Exactly solvable pieces for the spin-1/2 Heisenberg model on the frustrated bilayer square lattice, J = (1/4, 1/2, 1)

Spins 1/2 sit on the infinite frustrated bilayer square lattice. Its 2D cell has two sites (A1, A2), and A1(1,0) is A1 shifted by (1,0) cells. Each cell's nine bonds form three symmetry classes:
class 1, J₁ = 1/4: A1–A1(1,0), A1–A1(0,1), A2–A2(1,0), A2–A2(0,1) (in a layer, making separate nets)
class 2, J₂ = 1/2: A1–A2 (rungs, making dimers)
class 3, J₃ = 1: A1–A2(1,0), A1–A2(−1,0), A1–A2(0,1), A1–A2(0,−1) (diagonals between the layers, making separate nets)
H = Σ J Sᵢ·Sⱼ counts each bond once, with ħ = 1. Bound the ground-state energy per site, e.

Decimal bounds are rounded outwards (lower ones down, upper ones up). Gaps and percentages come from the printed numbers.

Let cₖ be the mean of ⟨S·S⟩ over class k. The classes have 2, 1/2 and 2 bonds per site, so e = (1/2)c₁ + (1/4)c₂ + 2c₃. An operator inequality on a small piece, averaged over its symmetry copies, constrains c₁, c₂ and c₃ in any state. Minimizing e under such constraints gives a lower bound. A piece's sites are numbered as listed, and a sum of spins shares its letter with its quantum number.

Single bonds allow −3/4 ≤ c₁, c₂, c₃ ≤ 1/4, so e ≥ −33/16, with the optimum c = (−3/4, −3/4, −3/4).

Stars.
(a) On the four-arm star {A1, A2(1,0), A2(−1,0), A2(0,1), A2(0,−1)}, K = S₂+S₃+S₄+S₅ and T = S₁+K give S₁·K = (1/2)T(T+1) − (1/2)K(K+1) − 3/8, with minimum −3/2 at (K, T) = (2, 3/2) (next −1 at (1, 1/2), then 0 at (0, 1/2)). Its four bonds of class 3 give 4c₃ ≥ −3/2, which the last optimum's −3 violates.
(b) On the five-arm star {A1, A2, A2(1,0), A2(−1,0), A2(0,1), A2(0,−1)}, K = S₂+…+S₆ and T = S₁+K give S₁·K = (1/2)T(T+1) − (1/2)K(K+1) − 3/8, with minimum −7/4 at (K, T) = (5/2, 2) (next −5/4 at (3/2, 1), then −3/4 at (1/2, 0)). Its bonds 1–2 (class 2) and 1–3, 1–4, 1–5, 1–6 (class 3) give c₂ + 4c₃ ≥ −7/4, which the last optimum's −15/4 violates.
(c) On the eight-arm star {A1, A1(1,0), A1(−1,0), A1(0,1), A1(0,−1), A2(1,0), A2(−1,0), A2(0,1), A2(0,−1)}, K = S₂+…+S₉ and T = S₁+K give S₁·K = (1/2)T(T+1) − (1/2)K(K+1) − 3/8, with minimum −5/2 at (K, T) = (4, 7/2) (next −2 at (3, 5/2), then −3/2 at (2, 3/2)). Its bonds 1–2, 1–3, 1–4, 1–5 (class 1) and 1–6, 1–7, 1–8, 1–9 (class 3) give 4c₁ + 4c₃ ≥ −5/2, which the last optimum's −6 violates.
By (a), (b) and (c), e = (1/8)(4c₃) + (1/4)(c₂ + 4c₃) + (1/8)(4c₁ + 4c₃) ≥ −3/16 − 7/16 − 5/16 = −15/16, now at c = (−1/4, −1/4, −3/8).

Simplices.
(d) On the triangle {A1, A2, A2(1,0)}, T = S₁+S₂+S₃ gives S₁·S₂ + S₁·S₃ + S₂·S₃ = (1/2)T(T+1) − 9/8, with minimum −3/4 at T = 1/2 (next 3/4 at 3/2). Its bonds 2–3 (class 1), 1–2 (class 2) and 1–3 (class 3) give c₁ + c₂ + c₃ ≥ −3/4, which the last optimum's −7/8 violates.
By (a), (c) and (d), e = (3/8)(4c₃) + (1/16)(4c₁ + 4c₃) + (1/4)(c₁ + c₂ + c₃) ≥ −9/16 − 5/32 − 3/16 = −29/32, now at c = (−1/4, −1/8, −3/8).

Complete multipartite pieces gain nothing, as c = (−1/4, −1/8, −3/8) still satisfies all 9 inequalities kept for these pieces, which aren't listed here.

Pieces with weighted inner bonds.
(e) On the four-triangle windmill {A1, A1(1,0), A2(1,0), A1(−1,0), A2(−1,0), A1(0,1), A2(0,1), A1(0,−1), A2(0,−1)}, K = S₂+S₃, L = S₄+S₅, M = S₆+S₇, N = S₈+S₉, P = K+L+M+N and T = S₁+P give 2S₁·P + S₈·S₉ + S₆·S₇ + S₄·S₅ + S₂·S₃ = T(T+1) − P(P+1) + (1/2)N(N+1) + (1/2)M(M+1) + (1/2)L(L+1) + (1/2)K(K+1) − 15/4, with minimum −4 at (K, L, M, N, P, T) = (0, 0, 0, 1, 1, 1/2), (0, 0, 1, 1, 2, 3/2), (0, 1, 1, 1, 3, 5/2) and (1, 1, 1, 1, 4, 7/2) (next −3), up to swapping like groups of sites. Its four class-1, four class-2 and four class-3 bonds, counted with their weights, give 8c₁ + 4c₂ + 8c₃ ≥ −4, which the last optimum's −11/2 violates.
By (a) and (e), e = (3/8)(4c₃) + (1/16)(8c₁ + 4c₂ + 8c₃) ≥ −9/16 − 1/4 = −13/16, now at c = (−1/6, 1/12, −3/8).

Trial states give upper bounds.
Put the whole cell up, reversing with each step along the first or second axis. Then 4 of 4, 0 of 1 and 4 of 4 bonds are antiparallel, so c = (−1/4, 1/4, −1/4) and e ≤ −9/16 = −0.5625.
On each antiparallel bond of class 3, with i up and j down, now apply exp(−2iθ SˣᵢSʸⱼ), and write s = sin θ, u = cos θ. These gates commute, and a partner of spin S shortens a site's mean spin by u^(2S). Summing 2S over a site's partners gives m = 4. With g = uᵐ⁻¹, a gated bond's ⟨S·S⟩ is multiplied by gᵢgⱼ + s(gᵢ + gⱼ), and any other's by u^(2S) for each partner that its ends don't share:
  c₁ = −(1/4)u⁸
  c₂ = (1/4)u⁸
  c₃ = −(1/4)u⁶ − (1/2)su³
At s = 0.24, c ≈ (−0.1972, 0.1972, −0.3190) and e ≤ −0.6873.
Or isolate the square {A1, A1(1,−1), A2(1,0), A2(0,−1)}, repeated by (1,0) and (0,2). Rotation-averaged ground states make all other bonds vanish. On {A1, A1(1,−1), A2(1,0), A2(0,−1)}, K = S₁+S₂, L = S₃+S₄ and T = K+L give K·L = (1/2)T(T+1) − (1/2)L(L+1) − (1/2)K(K+1), with minimum −2 at (K, L, T) = (1, 1, 0). So e ≤ (−2)/4 = −1/2 = −0.5.

Each row keeps the pieces above it, except in the last column. Gaps run from the exact fractions above to the −0.6873 of the gated state, relative to its magnitude.
pieces added | inequalities kept for these pieces (the strongest for each left side) | e ≥ | gap | e ≥ from these and single bonds
single bonds | 6 | −2.0625 | 200% | −2.0625
stars | 19 | −0.9375 | 36% | −0.9375
simplices | 1 | −0.9063 | 32% | −1.5625
complete multipartite pieces | 9 | −0.9063 | 32% | −1.1875
pieces with weighted inner bonds | 91 | −0.8125 | 18% | −0.8594
The last column also rests on:
  2c₂ + 2c₃ ≥ −2, from equal weights on the square {A1, A1(1,0), A2, A2(1,0)} (opposite corners first)
  4c₃ ≥ −2, from equal weights on the square {A1, A1(1,1), A2(1,0), A2(0,1)} (opposite corners first)
  8c₁ + 8c₃ ≥ −5, from equal weights on the complete bipartite graph of 2 + 8 sites {A1, A2, A1(1,0), A1(−1,0), A1(0,1), A1(0,−1), A2(1,0), A2(−1,0), A2(0,1), A2(0,−1)}
  4c₁ + 5c₂ + 20c₃ ≥ −31/4, from weights 5 (1–2, 1–3, 1–4, 1–5, 1–6) and 1 (2–3, 2–4, 2–5, 2–6) on the 6-site piece {A1, A2, A2(1,0), A2(−1,0), A2(0,1), A2(0,−1)}
  for simplices, e = (1/4)(−c₂) + (3/2)c₃ + (1/2)(c₁ + c₂ + c₃) ≥ −1/16 − 9/8 − 3/8 = −25/16
  for complete multipartite pieces, e = (1/8)(2c₂ + 2c₃) + (5/16)(4c₃) + (1/16)(8c₁ + 8c₃) ≥ −1/4 − 5/8 − 5/16 = −19/16
  for pieces with weighted inner bonds, e = (9/32)(−c₂) + (3/32)(4c₁ + 5c₂ + 20c₃) + (1/64)(8c₁ + 4c₂ + 8c₃) ≥ −9/128 − 93/128 − 1/16 = −55/64
Of the inequalities kept in all rows together, 111 aren't printed above, as no bound in the table needs them.

So −0.8125 ≤ e ≤ −0.6873. The gated state leaves slack 0.2240 in (a) and 0.6592 in (e). Multiplied by 3/8 and 1/16, that is 67% and 33% of the gap of 0.1252. With e ≤ −0.6873, single bonds and the lettered inequalities force c₁ ≥ −0.334; c₂ ≥ −0.551; −0.375 ≤ c₃ ≤ −0.291. Separable pairs have c₃ ≥ −1/4, so there are entangled bonds in class 3.

Varying J₁ alone also uses:
  4c₁ ≥ −3/2, from equal weights on the four-arm star {A1, A1(1,0), A1(−1,0), A1(0,1), A1(0,−1)}
  4c₁ + 5c₂ + 20c₃ ≥ −31/4, as above
The bound is then a broken line:
J₁ | optimal c | e ≥
0 to 1/10 | (1/4, −1/4, −3/8) | −13/16 + (1/2)J₁
1/10 to 1/4 | (−1/6, 1/12, −3/8) | −35/48 − (1/3)J₁
1/4 to 1 | (−1/4, 1/4, −3/8) | −11/16 − (1/2)J₁
1 to 2 | (−3/8, 1/4, −1/4) | −7/16 − (3/4)J₁